Error bounds on the dipole moment μ_z of methylglyoxal

Methylglyoxal, C₃H₄O₂, has the SMILES CC(=O)C=O, whose order numbers its heavy atoms. The conformer taken has these (x, y, z) in Å and their images under x → −x: C1 (0, −0.67, 0.96), C2 (0, −0.36, −0.51), O3 (0, −1.19, −1.40), C4 (0, 1.12, −0.92), O5 (0, 2.03, −0.12), H on C1 (0.88, −0.22, 1.44), H on C1 (0, −1.75, 1.12), H on C4 (0, 1.27, −2.02). Ĥ is the Coulomb Hamiltonian of 26 electrons (12 more are frozen) in 15 orbitals: 7a′² 8a′² 9a′² 10a′² 11a′² 12a′² 13a′² 1a″² 14a′² 2a″² 15a′² 3a″² 16a′² of Hartree–Fock (RHF) in cc-pVDZ, and the lowest 2 of the 10 virtual combinations closest to the STO-3G space. Its rounded integrals define a finite-basis problem, not the continuum one. Energies are in mEh, with totals counted from E(RHF) = −265.661 Eh. The Fock levels are 7a′ −1413 (46% on O3), 8a′ −1037 (40% on C1), 9a′ −922 (35% on C4), 10a′ −765 (25% on C4), 11a′ −699 (41% on O3), 12a′ −684 (53% on O5), 13a′ −626 (34% on O3), 1a″ −622 (30% on C1), 14a′ −572 (45% on C1), 2a″ −550 (41% on O5), 15a′ −509, 3a″ −508 (48% on O3), 16a′ −420 (32% on O3), 4a″ 137 (28% on C4) and 5a″ 303 (35% on C4). Percentages are uncertified weights of orbitals on atoms and, below, of vectors in excitations i → a of the RHF determinant (only the largest are listed).

ψ is the lowest of 2150 ¹A′ states (in Cs), and A is the dipole moment μ_z, Σqz over all charges q, about the centre of nuclear charge (in D). Operators are projected on these states. Enclose ⟨A⟩ in ψ from the means E, a and standard deviations σ, Δ of Ĥ, A in trial states φ: Ritz vectors in the Hartree–Fock determinant's Krylov spaces. A sharp floor under the second level may be used. Bounds are rounded outwards. Widths are taken from the printed bounds; other table entries, intermediate steps and diagnostics use unrounded values.

As an exception, ratios quoted in the text come from the printed numbers. Bounds on sin θ are rounded up, and the worst-case cos θ down.

The one-electron matrix of A has the rounded eigenvalues −8.31, −7.46, −6.66, −2.67, −1.81, −1.03, −0.59, 0.53, 1.75, 2.33, 2.71, 4.64, 4.96, 6.12, 6.37, and the frozen electrons add 5.10. Filling the unrounded ones from either end with 13 pairs gives A₋ = −18.2 ≤ A ≤ A₊ = 38.5. Shell by shell, RHF gives 5.100 (frozen electrons) + 2×2.603 (7a′) − 2×3.708 (8a′) + 2×1.133 (9a′) + 2×1.075 (10a′) + 2×2.487 (11a′) − 2×0.500 (12a′) + 2×0.449 (13a′) − 2×2.738 (1a″) − 2×5.742 (14a′) − 2×1.949 (2a″) + 2×1.684 (15a′) + 2×1.408 (3a″) + 2×1.683 (16a′) ≈ 0.87. The determinant's Δ² = 2×2.22² (3a″ → 4a″) + 2×1.81² (2a″ → 5a″) + 2×0.962² (3a″ → 5a″) + 2×0.431² (1a″ → 4a″) + 2×0.349² (1a″ → 5a″) + … ≈ 4.36², and its σ² = 249² is 12% 1a″ 3a″ → 4a″ 5a″, 12% 3a″² → 4a″² and 11% 2a″ 3a″ → 4a″ 5a″. The second ¹A′ level (59% 16a′² → 4a″²), rounded down, is β = 253. A verified Cholesky factorization of Ĥ − β plus a rank-one term proves that only ψ lies below it (this step needs the whole matrix, and is not timed below).

Write ψ = φ cos θ + χ sin θ, with χ ⊥ φ. Any admixture of levels above β adds to the spread of φ's energy, so (Temple, Eckart) tan θ ≤ σ/(β − E), which for Krylov 2 is 114.9/(253 + 55.7): at worst, sin θ = 0.349 and cos θ = 0.9371. If B ⪰ 0 has mean b in φ, Cauchy–Schwarz gives ⟨B⟩ ≥ ⟨ψ|B|φ⟩²/b ≥ (b cos θ − Δ sin θ)²/b for a positive bracket (Weinhold). Here a = 0.84 and Δ = 3.972. For B = A + 18.2 the bracket is 19.04×0.9371 − 3.972×0.349 = 16.46, so ⟨A⟩ ≥ −18.2 + 16.46²/19.04 ≈ −4.0. For B = 38.5 − A the bracket is 37.66×0.9371 − 3.972×0.349 = 33.90, so ⟨A⟩ ≤ 38.5 − 33.90²/37.66 ≈ 8.0.

The same steps for each trial state, with the milliseconds taken to find it, give:
φ | dimension | ms | E | σ | a | Δ | sin θ ≤ | lower | upper
RHF | 1 | <0.1 | 0.0 | 249 | 0.87 | 4.36 | 0.702 | −12.4 | 23.5
Krylov 2 | 2 | 8 | −55.7 | 115 | 0.84 | 3.97 | 0.349 | −4.0 | 8.0
Krylov 4 | 4 | 14 | −64.1 | 30.5 | 0.81 | 3.82 | 0.0958 | −0.1 | 1.9
Krylov 6 | 6 | 20 | −64.7 | 11.5 | 0.78 | 3.79 | 0.0364 | 0.48 | 1.11
Krylov 8 | 8 | 26 | −64.8 | 2.99 | 0.77 | 3.79 | 0.00940 | 0.70 | 0.85
Krylov 12 | 12 | 34 | −64.8 | 0.410 | 0.769 | 3.79 | 0.00129 | 0.758 | 0.779
Krylov 16 | 16 | 43 | −64.8 | 0.0496 | 0.7685 | 3.79 | 0.000156 | 0.7672 | 0.7697

The RHF value, 0.871202, is first excluded by Krylov 8, and Krylov 16 proves that correlation in this space lowers ⟨A⟩ by 0.1015 to 0.1041 D. ⟨A⟩ is positive, as Krylov 6 is the first to prove. The width at Krylov 16 is 2.5% of 0.102, the distance from RHF's 0.871 to the uncertified true 0.769.

Diagonalization (uncertified) gives E₀ = −64.82 and ⟨A⟩ = 0.76855, and locates the slack. For some of the trial states, the table compares the bound on sin θ that an exact E₀ would allow with the true value, and then shows what the error χ is made of and how much it changes ⟨A⟩:
φ | E − E₀ | Eckart's √((E − E₀)/(β − E₀)) | true sin θ | χ | unsigned cosine of χ and (A − a)φ | linear term, sin 2θ ⟨χ, Aφ⟩ | ⟨A⟩ − a
Krylov 2 | 9.1 | 0.17 | 0.099 | 57% doubles | 0.091 | −0.071 | −0.075
Krylov 4 | 0.72 | 0.048 | 0.033 | 74% singles | 0.16 | −0.041 | −0.041
Krylov 6 | 0.082 | 0.017 | 0.010 | 64% singles | 0.21 | −0.016 | −0.016
Krylov 8 | 0.0063 | 0.0045 | 0.0030 | 51% singles | 0.23 | −0.0052 | −0.0052
Krylov 12 | 9.9×10⁻⁵ | 0.00056 | 0.00036 | 82% doubles | 0.014 | 3.8×10⁻⁵ | 3.9×10⁻⁵

At Krylov 4, the bound on sin θ is 2.9 times the truth: it allows for an error only 318 above E₀, while the root-mean-square excitation is 929.

With Krylov 16's sin θ ≤ 0.000156, other observables are bounded too:
observable | range | RHF | a | Δ | lower | upper
spatial extent, Σr² over the 26 active electrons, about the centre of nuclear charge (in a₀²) | [269.6, 326.7] | 307.5975 | 306.7239 | 6.14 | 306.7219 | 306.7258
electron repulsion, Σ1/r_ij over pairs of the 26 active electrons (in Eh) | [95.1, 106.7] | 97.3158 | 97.20838 | 0.559 | 97.20820 | 97.20856

Varying C2–O3 (moving its two sides rigidly), with new orbitals, Krylov 16 gives:
C2–O3 | β − E | σ | sin θ ≤ | range | a | Δ | lower | upper
1.10 Å | 351 | 0.0452 | 0.000129 | [−17.9, 37.5] | 0.4078 | 3.70 | 0.4068 | 0.4088
1.22 Å | 318 | 0.0496 | 0.000156 | [−18.2, 38.5] | 0.7685 | 3.79 | 0.7672 | 0.7697
1.40 Å | 268 | 0.0963 | 0.000360 | [−19.1, 39.4] | 1.1171 | 3.93 | 1.1142 | 1.1199
1.60 Å | 238 | 0.192 | 0.000809 | [−20.1, 39.7] | 1.304 | 4.20 | 1.296 | 1.311

So ⟨A⟩ rises at each step from 1.10 Å to 1.60 Å.